The transverse-field Ising model on an 8-site fragment of the triangular lattice, at Γ = 3

With Pauli matrices on 8 sites, H = C − Γ Σ Xᵢ and C = Σ J ZᵢZⱼ over 11 bonds:
J = 1 on 1–2, 1–3, 2–3, 3–4, 3–5, 4–5, 4–6, 5–6, 6–7, 6–8, 7–8
Bound the lowest energy E₀.

Bounds are rounded outwards (lower ones down, upper ones up), and the values g(b) are rounded down before they are summed. Errors come from the printed bounds.

C is least, −5, in 18 configurations, such as {3,6} down, which frustrates 1–2, 4–5, 7–8. So −5 − 8×3 = −29 ≤ E₀ ≤ −24, the energy with every X = 1. Give each site half of its bonds' energy, of size at most ½Σ|J|. Xᵢ anticommutes with that, so E₀ ≥ −4×√(3² + 1²) − 2×√(3² + 1.5²) − 2×√(3² + 2²) ≥ −26.569.

No off-diagonal element is positive, so E₀ ≥ min Hψ/ψ over configurations, for any ψ > 0 (Barta). Take ψ = r^(C/2) with r = 0.862. If flipping site i raises C by 2bᵢ, then Hψ/ψ = Σ g(bᵢ) with g(b) = −b/2 − 3×0.862ᵇ, which is at least −3.657 at b = 4, −3.422 at 3, −3.23 at 2, −3.086 at 1, −3 at 0, −2.981 at −1, −3.038 at −2, −3.184 at −3, −3.434 at −4. The worst configuration at each value of C:
C | configurations | down spins of the worst | Hψ/ψ
−5 | 18 | {3,6} | 2g(4) + 2g(1) + 4g(0) ≥ −25.486
−3 | 72 | {3,4,6} | g(3) + 2g(2) + 4g(0) + g(−1) ≥ −24.863
−1 | 48 | {1,2,4,5} | g(4) + 2g(1) + 3g(0) + 2g(−2) ≥ −24.905
1 | 48 | {1,4} | g(3) + g(2) + 2g(0) + g(−1) + 3g(−2) ≥ −24.747
3 | 44 | {3} | g(4) + 2g(0) + 2g(−1) + 2g(−2) + g(−4) ≥ −25.129
5 | 8 | {4} | g(3) + g(−1) + 6g(−2) ≥ −24.631
7 | 16 | {1} | g(2) + g(0) + 3g(−2) + 2g(−3) + g(−4) ≥ −25.146
11 | 2 | {} | 4g(−2) + 2g(−3) + 2g(−4) ≥ −25.388
So Barta's bound is E₀ ≥ −25.486.

The eigenvector certifies −24.77706 ≤ E₀ ≤ −24.77705. It has mean X ≈ 0.97, and weight ≈ 0.14 on the 18 minima of C. Optimized Barta and Rayleigh bounds, with sizes counted after symmetry, and errors from that upper end relative to the 0.77705 that it gains below −24:
  log ψ ∝ C (1 parameter): −25.470 (89%) and −24.7721 (0.64%)
  a weight per bond (4 parameters): −25.123 (45%) and −24.7730 (0.52%)
  + ZᵢZⱼ at distance 2 (6 parameters): −24.841 (8.2%) and −24.77691 (0.018%)
  + all ZᵢZⱼ (8 parameters): −24.814 (4.8%) and −24.77702 (<0.01%)
  + any function of each bᵢ (11 parameters): −24.7839 (0.88%) and −24.77705 (<0.01%)
Minimizing ⟨H⟩ subject only to ⟨O†O⟩ ≥ 0 needs no enumeration. It gives −24.794 (2.2%; 27 moments) with O spanned by 1 and single Paulis, −24.794 (2.2%; 50 moments) with bond ZZ too and −24.77707 (<0.01%; 219 moments, 0.2 s) with all bond strings.

The two simple lower bounds at other fields, each retuned, with wC shared out among the sites and the rest bounded by C's minimum:
Γ | w | anticommutation ≥ | r | Barta ≥ | E₀ ≤
0.25 | 0.1 | −6.81 | 0.49 | −6.28 | −5.82
1 | 0.35 | −12.19 | 0.705 | −10.91 | −9.84
10 | 1 | −80.82 | 0.9526 | −80.53 | −80.26